Is there a bond in the 10lπ state of LiH³⁺?

An electron in ℝ³ has H = −½Δ − 3/r_A − 1/r_B in atomic units, with A and B fixed R apart. In ξ = (r_A+r_B)/R and η = (r_B−r_A)/R, the level that becomes 10l in the united atom, 10lπ, has axial angular momentum m = 1, one node in ξ and 7 nodes in η. With its energy E(R), does W = E + 3/R have a well, or dip under its limit at infinite R?

Bounds are rounded outwards (lower ones down, upper ones up), with distances after "good to" rounded up. The percentage and the limit on t come from the printed numbers, and are rounded down.

The levels 3pπ, 4dπ, … differ only in η nodes and never cross. At large R the first 7 go to A's n = 3 to 8 and B's n = 3, so 10lπ ends at −1/18 on A (in a tie B's state is lower, as it feels the larger neighbour), with n = 9 and parabolic numbers n₁ = 1, n₂ = 6. There W ≈ −1/18 + 2/R − 45/(2R²) − 315/R³ (uncertified), which repels at long range through the charges 1 and 2 of the fragments.

With E = −2p²/R², 2r_Ar_B(H−E) is the sum of X = −∂(ξ²−1)∂ + 1/(ξ²−1) + p²(ξ²−1) − 4Rξ on ξ > 1 and Y = −∂(1−η²)∂ + 1/(1−η²) + p²(1−η²) − 2Rη on |η| < 1. X's second eigenvalue α and Y's eighth β grow with p and cancel at the level, so 10lπ lies above a trial energy exactly when α + β > 0 there. On Laguerre and Legendre series, X and Y are diagonal plus a sum of squares. Dropping the squares beyond a cut gives exact floors under α and β, and zeroing the coefficients beyond it gives ceilings. At R = 56, cuts at N Laguerre and L Legendre terms give:
N | L | W ≥ | W ≤ | above −1/18?
3 | 9 | −0.1327 | −0.0176 | undecided
3 | 11 | −0.0881 | −0.0257 | undecided
4 | 13 | −0.0518 | −0.0306 | yes
4 | 15 | −0.0396 | −0.0323 | yes
4 | 17 | −0.0339 | −0.0329 | yes
5 | 19 | −0.0332 | −0.0330 | yes

By the virial theorem the product RE falls as R grows, with slope −⟨−½Δ⟩. So a floor under E at R keeps W ≥ −1/18 inwards as far as (RE + 3)/(−1/18). From R = 250:
E(250) ≥ −0.06, so RW ≥ 250×(−0.06) + 3 = −12, good to 216.
E(216) ≥ −0.0608, so RW ≥ 216×(−0.0608) + 3 = −10.1328, good to 183.
E(183) ≥ −0.0618, so RW ≥ 183×(−0.0618) + 3 = −8.3094, good to 150.
E(150) ≥ −0.0634, so RW ≥ 150×(−0.0634) + 3 = −6.51, good to 118.
E(118) ≥ −0.0659, so RW ≥ 118×(−0.0659) + 3 = −4.7762, good to 86.
E(86) ≥ −0.071, so RW ≥ 86×(−0.071) + 3 = −3.106, good to 56.
E(56) ≥ −0.0867, so RW ≥ 56×(−0.0867) + 3 = −1.8552, good to 34.
E(34) ≥ −0.0984, so RW ≥ 34×(−0.0984) + 3 = −0.3456, good to 7.
E(7) ≥ −0.081, so RW ≥ 7×(−0.081) + 3 = 2.433, which isn't negative.
These 9 steps (0.1 s) prove W ≥ −1/18 for all R ≤ 250. They exclude neither a well above −1/18 nor one beyond 250. The 2/R alone would allow steps of 2/(1/18) ≈ 36; the first is 34, and the shortest but the last 22.

At R = 56, E ≤ −0.08664 lies at least 0.031 under −1/18, which is at least 57.8% of the repulsion 3/56. Multiplying both charges by t and dividing R by t multiplies E by t² and the repulsion by t³, so 10lπ would dip under its limit for t < 0.578.